Ising network of six spins with a uniform cavity mode

With Pauli matrices X, Y, Z, and no cut-off on the quanta, whose energy is the unit,
H = h + a†a + gV(a + a†), g = 0.3,
h = 0.5(X₁ + X₂ + X₃ + X₄ + X₅ + X₆) + 0.25(Z₁Z₂ + Z₁Z₃ + Z₁Z₄ + Z₂Z₃ + Z₂Z₅ + Z₂Z₆ + Z₃Z₄ + Z₄Z₅ + Z₄Z₆ + Z₅Z₆),
V = Z₁ + Z₂ + Z₃ + Z₄ + Z₅ + Z₆.
Enclose the lowest energy E.

Bounds are rounded outwards (lower ones down, upper ones up). Gaps come from the printed numbers.

h has the lowest level −3.268. With |A|² = A†A, dropping |a + gV|² leaves h − 0.09V² ≥ −3.657, where
V² = 6 + 2(Z₁Z₂ + Z₁Z₃ + Z₁Z₄ + Z₁Z₅ + Z₁Z₆ + Z₂Z₃ + Z₂Z₄ + Z₂Z₅ + Z₂Z₆ + Z₃Z₄ + Z₃Z₅ + Z₃Z₆ + Z₄Z₅ + Z₄Z₆ + Z₅Z₆).
The bound ignores the commutators
C = [h, V] = −i(Y₁ + Y₂ + Y₃ + Y₄ + Y₅ + Y₆),
D = [V, C] = −2(X₁ + X₂ + X₃ + X₄ + X₅ + X₆),
C†C = 6 + 2(Y₁Y₂ + Y₁Y₃ + Y₁Y₄ + Y₁Y₅ + Y₁Y₆ + Y₂Y₃ + Y₂Y₄ + Y₂Y₅ + Y₂Y₆ + Y₃Y₄ + Y₃Y₅ + Y₃Y₆ + Y₄Y₅ + Y₄Y₆ + Y₅Y₆).

Eigenstates have ⟨[H, Va]⟩ = ⟨(C − V)a − gV²⟩ = 0. Adding cg times this and its adjoint turns the square into |a + g(1 − c)V − gcC|², and leaves h − g²[(1 + c²)V² − c(1 − c)D + c²C†C]. Its lowest level, a lower bound on E for any c, is at least −3.550 at c = 0.15, −3.535 at 0.2, −3.530 at 0.25, −3.536 at 0.3 and −3.579 at 0.4 (near the best of eleven values tried, 30 ms in all). For c = 0.25 the operator is
h − 0.095625V² + 0.016875D − 0.005625C†C = −0.6075 + 0.46625(X₁ + X₂ + X₃ + X₄ + X₅ + X₆) − 0.01125(Y₁Y₂ + Y₁Y₃ + Y₁Y₄ + Y₁Y₅ + Y₁Y₆ + Y₂Y₃ + Y₂Y₄ + Y₂Y₅ + Y₂Y₆ + Y₃Y₄ + Y₃Y₅ + Y₃Y₆ + Y₄Y₅ + Y₄Y₆ + Y₅Y₆) + 0.05875(Z₁Z₂ + Z₁Z₃ + Z₁Z₄ + Z₂Z₃ + Z₂Z₅ + Z₂Z₆ + Z₃Z₄ + Z₄Z₅ + Z₄Z₆ + Z₅Z₆) − 0.19125(Z₁Z₅ + Z₁Z₆ + Z₂Z₄ + Z₃Z₅ + Z₃Z₆).

The adiabatic bound works with the coordinate q = (a + a†)/2 instead. The zero-point energy of an oscillator of frequency κ gives a†a ≥ (1 − κ²)q² − (1 − κ)/2, and what is left can be minimized at each q. The lowest level of h + 0.6qV is concave in q, so it lies above its chords, and its slope is at most 3.6 in size. At q = 0, ±0.4, …, ±2.4 it is at least −3.268, −3.396, −3.755, −4.316, −5.08, −6.037, −7.152. With κ = 0.5 the worst piece is −3.037 − 0.8975q + 0.75q² − 0.25, at q ≈ 0.598, so E ≥ −3.556. A finer and wider grid gives −3.530 at κ = 0.5, and a coherent state at q = 0 gives E ≤ −3.267.

Ritz gives −3.387 with 1 quantum, −3.415 with 2, −3.42706 with 4 and −3.4280180 with 8. From below, E ≥ x if every 64×64 pivot Fₙ = h + n − x − (n + 1)g²VFₙ₊₁⁻¹V is positive, where a completed square shows Fₙ ≥ n/2 for large n. With that and Ritz at 23 quanta, E is in [−3.4280213, −3.4280212] (0.1 s). Relative to the shift from h's level (≈ 0.160) the gaps are 143% (square), 64% (commutator) and 64% (adiabatic).

uncertified means | h | V² | D | C†C
lowest level at c = 0 | −3.12 | 5.92 | 11.44 | 5.75
at c = 0.25 | −3.12 | 5.90 | 11.35 | 5.74
Ritz state, with ⟨a†a⟩ ≈ 0.14 | −3.09 | 4.90 | 10.80 | 8.71

As g varies, with the lower bounds on the left:
g | square | commutator (c) | adiabatic (κ) | E | coherent state
0.075 | −3.287 | −3.280 (0.25) | −3.283 (0.97) | [−3.276, −3.275] | −3.267
0.15 | −3.347 | −3.318 (0.25) | −3.327 (0.9) | [−3.299, −3.298] | −3.267
0.225 | −3.460 | −3.391 (0.25) | −3.397 (0.75) | [−3.344, −3.343] | −3.267
0.3 | −3.657 | −3.530 (0.25) | −3.530 (0.5) | [−3.429, −3.428] | −3.267
0.45 | −5.460 | −5.423 (0.05) | −5.755 (0.05) | [−5.299, −5.298] | −5.261
0.6 | −10.733 | −10.724 (0.02) | −11.176 (0) | [−10.682, −10.681] | −10.671